Relaxation rate of a facilitated spin chain with a softened constraint

In equilibrium the sites of an infinite chain independently hold 0 or 1, with probabilities 1/3 and 2/3. Site i is redrawn at rate 1 if at least one of the sets {i − 1, i + 1, i + 2}, {i − 1, i + 2, i + 3} and {i + 1, i + 2, i + 3} holds only 1's, and at rate 1/10 otherwise. Bound the generator's gap Δ.

All bounds are rounded outwards (lower ones down, upper ones up). The percentage width comes from the printed bounds, as does the percentage after “at least”, which is rounded down.

Minus the generator is H = Σhᵢ, where hᵢ = g(1 − average over site i), and the rate g depends on the context, which is written with a dot for that site. Comparison with independent sites gives Δ ≥ 1/10.

On 2 free sites (in parentheses) between fixed ones, the nonzero blocks of H are
0(00,01,10,11)000 (and 7 more with this spectrum): [[4,−2,−2,0], [−1,3,0,−2], [−1,0,3,−2], [0,−1,−1,2]]/30, eigenvalues 0, 1/10 (×2), 1/5
0(00,01,10,11)011 (and 3 more with this spectrum): [[4,−2,−2,0], [−1,3,0,−2], [−1,0,21,−20], [0,−1,−10,11]]/30, characteristic polynomial x(10x − 1)(100x² − 120x + 17), eigenvalues 0, 1/10, (6 − √19)/10, (6 + √19)/10
0(00,01,10,11)110: [[4,−2,−2,0], [−1,21,0,−20], [−1,0,21,−20], [0,−10,−10,20]]/30, characteristic polynomial x(10x − 7)(10x² − 15x + 2), eigenvalues 0, (15 − √145)/20, 7/10, (15 + √145)/20
0(00,01,10,11)111 (and 1 more with this spectrum): [[22,−20,−2,0], [−10,30,0,−20], [−1,0,21,−20], [0,−10,−10,20]]/30, eigenvalues 0, 1/2, 1, 8/5
1(00,01,10,11)111: [[4,−2,−2,0], [−1,3,0,−2], [−1,0,3,−2], [0,−1,−1,2]]/3, eigenvalues 0, 1 (×2), 2

On 3 free sites, the slowest blocks of H are
0(000,001,010,011,100,101,110,111)000 (and 2 more with this spectrum): [[6,−2,−2,0,−2,0,0,0], [−1,5,0,−2,0,−2,0,0], [−1,0,5,−2,0,0,−2,0], [0,−1,−1,4,0,0,0,−2], [−1,0,0,0,5,−2,−2,0], [0,−1,0,0,−1,4,0,−2], [0,0,−1,0,−1,0,4,−2], [0,0,0,−1,0,−1,−1,3]]/30, eigenvalues 0, 1/10 (×3), 1/5 (×3), 3/10
0(000,001,010,011,100,101,110,111)011: [[6,−2,−2,0,−2,0,0,0], [−1,5,0,−2,0,−2,0,0], [−1,0,23,−20,0,0,−2,0], [0,−1,−10,13,0,0,0,−2], [−1,0,0,0,5,−2,−2,0], [0,−1,0,0,−1,4,0,−2], [0,0,−1,0,−1,0,22,−20], [0,0,0,−1,0,−1,−10,12]]/30, characteristic polynomial x(10x − 1)²(5x − 1)(100x² − 120x + 17)(10x² − 14x + 3), eigenvalues 0, 1/10 (×2), (6 − √19)/10, 1/5, (7 − √19)/10, …

Upper bounds. A test function Σₓe^(ikx)uₓ gives Δ ≤ f/S, its Dirichlet form over its variance, per site. Below, [w] is 1 where the string w occurs and 0 elsewhere. For u = [000] at k = 0, f sums probability × rate × |change|² over one direction of each move that contributes: 00(1→0)00 2/243 × 1/30 × 9; 00(1→0)01 4/243 × 1/30 × 4; 00(1→0)10 4/243 × 1/30 × 1; 00(1→0)110 8/729 × 1/30 × 1; 00(1→0)111 16/729 × 1/3 × 1; 10(1→0)00 4/243 × 1/30 × 4; 10(1→0)01 8/243 × 1/30 × 1; 1(1→0)00 4/81 × 1/30 × 1. S is the Fourier sum of the covariances at all distances, and both come from unrounded values. The best few distinct bounds from each length of string, with k the best multiple of π/2 or π/3 for each u:
u | mean | covariance at distance 0, 1, … | k | S | f | Δ ≤
[0] | 1/3 | 2/9 | 0 | 2/9 | 49/405 | 49/90
[00] | 1/9 | 8/81, 2/81 | 0 | 4/27 | 8/135 | 2/5
[01] | 2/9 | 14/81, −4/81 | π | 22/81 | 23/135 | 69/110
[000] | 1/27 | 26/729, 8/729, 2/729 | 0 | 46/729 | 13/729 | 13/46
[010] | 2/27 | 50/729, −4/729, 8/729 | π | 74/729 | 149/3645 | 149/370
[0000] | 1/81 | 80/6561, 26/6561, 8/6561, 2/6561 | 0 | 152/6561 | 248/32805 | 31/95
[00000] | 1/243 | 242/59049, 80/59049, 26/59049, 8/59049, … | 0 | 158/19683 | 181/59049 | 181/474
[000000] | 1/729 | 0.00137, 0.000455, 80/531441, 26/531441, … | 0 | 1444/531441 | 640/531441 | 160/361
Optimizing u on 2, 3, 7, 9 sites (2, 4, 64, 256 parameters, 0.6 s) gives Δ ≤ 0.397, 0.263, 0.227, 0.224 at k = 0.

Lower bounds. Let εₘ be the least nonzero level of m consecutive terms with the worst fixed boundary. Terms more than 3 apart commute, so their products are ≥ 0, and ‖h‖ ≤ 1. Squaring the block and adding its translates, as Knabe did, then gives Δ ≥ (mεₘ − 3²)/(m − 3), which no length below makes positive. More flexibly, a semidefinite program makes Σᵢⱼhᵢhⱼ/(m − |i − j|) − γΣhᵢ/m + Y⊗1 − 1⊗Y ≥ 0 on the block, where Y acts on the excited states of m − 1 terms, within each class of strings that they connect. Over all translates Y cancels and only distant products are missing, so H² ≥ γH and Δ ≥ γ.
m | largest matrix | εₘ ≥ | that boundary | unknowns in Y | γ | seconds
4 | 16 | 1/10 | 0…000 | 448 | 0.0864 | 0.2
5 | 32 | 1/10 | 0…000 | 1920 | 0.183 | 2
6 | 64 | 1/10 | 0…000 | 7936 | 0.211 | 87
7 | 128 | 0.099999 | 0…000 | – | not run | 0.1
8 | 256 | 0.099999 | 0…000 | – | not run | 0.5

What mattered at m = 5. Each version of that inequality is limited by a worst block state (uncertified), whose products at distance 0, 1, … add up to about the best γ, in units of its energy. With Y = 0 it has 74, 3, 7, 15, 1% of its energy on successive terms, whereas Y forces equal shares.
version | % of its energy in the leading contexts | products by distance | γ
Y = 0 | 0·111: 43, 1·111: 16, 0·110: 8, 0·101: 8, the rest: 25 | 0.681, −0.055, −0.201, −0.547, 0.011 | none
no products beyond distance 3 | 0·111: 13, 1·111: 13, 1·011: 10, 1·101: 9, the rest: 55 | 0.482, −0.043, −0.221, −0.096 | 0.121
full | 0·111: 14, 0·001: 9, 1·011: 8, 1·000: 7, the rest: 62 | 0.390, −0.035, −0.110, −0.091, 0.030 | 0.183

So 0.211 ≤ Δ ≤ 0.224, a width of 5.8% of the upper bound. The level ε₈ ≤ 0.100001, with ≈0, ≈0, ≈0, ≈0, ≈0, ≈0, 44, 56% of its energy on successive terms (averaged over its degenerate states), lies at least 52% below Δ: the ends put it inside the bulk gap.